Lower bounds from smaller clusters, for charges (+2, +2, −1, −2) of masses (5, 1, 1, 1) in a plane

Four point charges move in a continuous plane, with H = Σ pᵢ²/2mᵢ + Σᵢ<ⱼ qᵢqⱼ/rᵢⱼ and ħ = 1. Particles 1 to 4 have charges +2, +2, −1, −2 and masses 5, 1, 1, 1. E is the bottom of the spectrum, at zero total momentum. Labels such as 13 name groups of particles. Bound E by splitting H.

Bounds are rounded outwards (lower ones down, upper ones up). Gaps, and percentages of them, come from the printed numbers.

If H is split into pieces, E is at least the sum of their ground energies. An attraction −g/r with kinetic energy νk²/2, where the momentum k is conjugate to the separation, has the ground energy −2g²/ν. An isolated pair has ν = 1/mᵢ + 1/mⱼ:
attracting pairs | g | ν | energy alone
13 | 2 | 1.2 | −20/3
14 | 4 | 1.2 | −80/3
23 | 2 | 2 | −4
24 | 4 | 2 | −16

Drop the repulsions (12, 34) and divide each particle's kinetic energy equally among its attractions. Rounded down, the pairs get ν₁₃ = ν₁₄ = 0.6; ν₂₃ = ν₂₄ = 1, so E ≥ −2[4/0.6 + 16/0.6 + 4/1 + 16/1] ≥ −106.67. Better, particle 1 gives 0.31 to 13 and 0.69 to 14; 2 gives all to 24; 3 gives 0.47 to 13 and 0.53 to 23; 4 gives 0.93 to 14 and 0.07 to 24. Then ν₁₃ = 0.532; ν₁₄ = 1.068; ν₂₃ = 0.53; ν₂₄ = 1.07, and E ≥ −2[4/0.532 + 16/1.068 + 4/0.53 + 16/1.07] ≥ −90.01.

At zero total momentum p₁ can be eliminated, and any combination Σcₙpₙ with cⱼ − cᵢ = 1 (and c₁ = 0) is conjugate to the separation of i and j. A semidefinite program picks
k₁₃ = 0.218p₂ + p₃ + 0.091p₄, ν₁₃ = 0.812
k₁₄ = 0.432p₂ + 0.211p₃ + p₄, ν₁₄ = 1.067
k₂₃ = −0.432p₂ + 0.568p₃ − 0.069p₄, ν₂₃ = 0.952
k₂₄ = −0.719p₂ − 0.146p₃ + 0.281p₄, ν₂₄ = 1.516
To three decimals, Σνk² is 1.199p₂² + 1.199p₃² + 1.198p₄² + 0.4p₂·p₃ + 0.398p₂·p₄ + 0.399p₃·p₄, and twice the kinetic energy is 1.2p₂² + 1.2p₃² + 1.2p₄² + 0.4p₂·p₃ + 0.4p₂·p₄ + 0.4p₃·p₄. Unrounded, the latter minus the former is positive semidefinite. So E ≥ −2[4/0.812 + 16/1.067 + 4/0.952 + 16/1.516] ≥ −69.36.

A triple can also keep part of a repulsion. Each takes a positive part of the kinetic form, which fixes its three ν (rounded here, with their shares of the isolated values; the rest of each is spent in triples that lack that pair). Its energy is at least inf (hφ)/φ for its Hamiltonian h and any φ > 0 (Barta). Here log φ is a polynomial of 255 terms in compactified distances, and Bernstein expansions verify the infimum. With optimized shares:
134: potential −1.64/r₁₃ − 1.12/r₁₄ + 1.6/r₃₄, with ν₁₃ = 0.6733 (56%), ν₁₄ = 0.3204 (27%), ν₃₄ = 0.4232 (21%). Its pair 13 alone would have −7.989, and the triple is above −8.402.
234: potential −1/r₂₃ − 0.32/r₂₄ + 0.4/r₃₄, with ν₂₃ = 0.7724 (39%), ν₂₄ = 0.2520 (13%), ν₃₄ = 0.1669 (8.3%). Its pair 23 alone would have −2.589, and the triple is above −2.655.
123: potential −0.36/r₁₃ − 1/r₂₃ + 0.36/r₁₂, with ν₁₃ = 0.3297 (27%), ν₂₃ = 0.8029 (40%), ν₁₂ = 0.1254 (10%). Its pair 23 alone would have −2.491, and the triple is above −2.776.
124: potential −2.88/r₁₄ − 3.68/r₂₄ + 3.64/r₁₂, with ν₁₄ = 0.8751 (73%), ν₂₄ = 1.5994 (80%), ν₁₂ = 0.5361 (45%). Its pair 14 alone would have −18.96, and the triple is above −20.496.
So E ≥ −8.402 − 2.655 − 2.776 − 20.496 ≥ −34.33.

From above, 200 correlated Gaussians give E ≤ −31.44, in ball arithmetic. Relative to that energy:
pieces | E ≥ | gap | seconds
pairs, equal shares | −106.67 | 239% | –
pairs, tuned shares | −90.01 | 186% | –
pairs, mixed momenta | −69.36 | 121% | 0.04
triples | −34.33 | 9.2% | 280
Thus −34.33 ≤ E ≤ −31.44, from the row for triples. Triples close 92% of the gap that pairs leave.

The rest is uncertified. The triples' own trial energies add up to −33.79, so up to about 19% of their gap comes from bounding them, and the rest from the splitting. With the repulsions dropped, the best triples would give about −66.5. In the Gaussian state the repulsion is 11.2 (12) and 5.76 (34), or 45% of the pairs' gap of 37.92. Each triple's mean in that state exceeds its bound. The last column is the loss, relative to |E|, of the best splitting without that triple and its copies.
triple | mean | excess, over all copies | loss without it
134 | −7.456 | 0.946 | 9.5%
234 | −2.114 | 0.541 | 1.0%
123 | −2.321 | 0.455 | 0.82%
124 | −19.559 | 0.937 | 53%

The relaxations' optimal ⟨1/r⟩, beside the Gaussian state's:
pairs | coupling | pairs' optimum | triples' optimum | Gaussians
12 | +4 | dropped | 3.0 | 2.79
13 | −2 | 9.85 | 4.9 | 3.51
14 | −4 | 15.0 | 11 | 12.4
23 | −2 | 8.40 | 4.7 | 3.99
24 | −4 | 10.6 | 4.9 | 3.81
34 | +2 | dropped | 2.7 | 2.88